Bazley's bounds for two electrons on a 3-sphere

Two electrons on the surface of a 3-sphere in ℝ⁴ have H = −½(∇₁² + ∇₂²) + V, with V = 0.8/r along the chord r, for unit radius. For a radius of 0.8 bohr the energy is E/0.64 hartree. E is the third level of symmetry ³P°, whose states are functions of r times z₁ − z₂.

Bounds are rounded outwards (lower ones down, upper ones up). Gaps and other percentages come from the printed numbers.

Write the state as f(r) times the free state with orbital momenta 0 and 1. On f, H = 3/2 + K + V, and means ⟨…⟩ have the weight r⁴(4 − r²)^(1/2) on [0, 2]. Here Krᵏ = ¼k(k + 6) rᵏ − k(k + 3) rᵏ⁻², so Kr² = −10 + 4r² and Kr⁴ = −28r² + 10r⁴. ⟨Krᵏ⟩ = 0 and ⟨r⟩ = μ = (512/105)/π ≈ 1.552140 give ⟨r²⟩ = 5/2, ⟨r³⟩ = (8/3)μ, ⟨r⁴⟩ = 7, ⟨r⁵⟩ = (256/33)μ, ⟨r⁶⟩ = 21, ⟨r⁷⟩ = (10240/429)μ, ⟨r⁸⟩ = 66 and ⟨r⁹⟩ = (32768/429)μ.

K has eigenfunctions f₀ = 1, f₁ = 1 − (2/5)r² and f₂ = 1 − r² + (3/14)r⁴, at 0, 4 and 10, and ⟨f₁²⟩ = ⟨1 − (4/5)r² + (4/25)r⁴⟩ = 1 − 2 + 28/25 = 3/25 and ⟨f₂²⟩ = ⟨1 − 2r² + (10/7)r⁴ − (3/7)r⁶ + (9/196)r⁸⟩ = 1 − 5 + 10 − 9 + 297/98 = 3/98. If P projects on the first n, Schwarz's inequality gives Bazley's V ≥ P(PV⁻¹P)⁻¹P. K plus this smaller operator is an n × n matrix with all other levels untouched, so its levels are lower bounds. V⁻¹ = r/0.8 needs
⟨f₀|r|f₀⟩ = ⟨r⟩ = μ
⟨f₀|r|f₁⟩ = ⟨r − (2/5)r³⟩ = μ − (16/15)μ = −(1/15)μ
⟨f₁|r|f₁⟩ = ⟨r − (4/5)r³ + (4/25)r⁵⟩ = μ − (32/15)μ + (1024/825)μ = (89/825)μ
⟨f₀|r|f₂⟩ = ⟨r − r³ + (3/14)r⁵⟩ = μ − (8/3)μ + (128/77)μ = −(1/231)μ
⟨f₁|r|f₂⟩ = ⟨r − (7/5)r³ + (43/70)r⁵ − (3/35)r⁷⟩ = μ − (56/15)μ + (5504/1155)μ − (2048/1001)μ = −(19/1365)μ
⟨f₂|r|f₂⟩ = ⟨r − 2r³ + (10/7)r⁵ − (3/7)r⁷ + (9/196)r⁹⟩ = μ − (16/3)μ + (2560/231)μ − (10240/1001)μ + (24576/7007)μ = (557/21021)μ.
Normalized, V⁻¹ ≈ [[1.940, −0.3734, −0.04800], [−0.3734, 1.744, −0.4456], [−0.04800, −0.4456, 1.679]], which is inverted before rounding.
For n = 3, inverting and adding K gives [[0.5414, 0.1286, 0.0496], [0.1286, 4.6455, 0.1750], [0.0496, 0.1750, 10.6433]], with third eigenvalue 10.649 < 18, so E − 3/2 ≥ 10.648.

Rayleigh–Ritz in the same functions gives upper bounds. Here are the bounds on E − 3/2, with gaps relative to V's shift of this level, about 0.742.
n | lower | upper | gap
3 | 10.648 | 10.755 | 14%
4 | 10.712 | 10.745 | 4.4%
8 | 10.7400 | 10.7424 | 0.32%
16 | 10.74213 | 10.74232 | 0.026%
32 | 10.742296 | 10.742310 | 0.0019%
The last step divides the gap by 0.026/0.0019 ≈ 14 ≈ 2^3.8, and 92% of the rest is the lower bound's, measured from the middle of the final enclosure. Even functions miss the cusp f′(0)/f(0) = 1/5. Inner projections and Rayleigh–Ritz on 8 powers of r, odd ones included (30 ms), give 10.74230893286 ≤ E − 3/2 ≤ 10.74230893296. Altogether 12.24230893286 ≤ E ≤ 12.24230893296.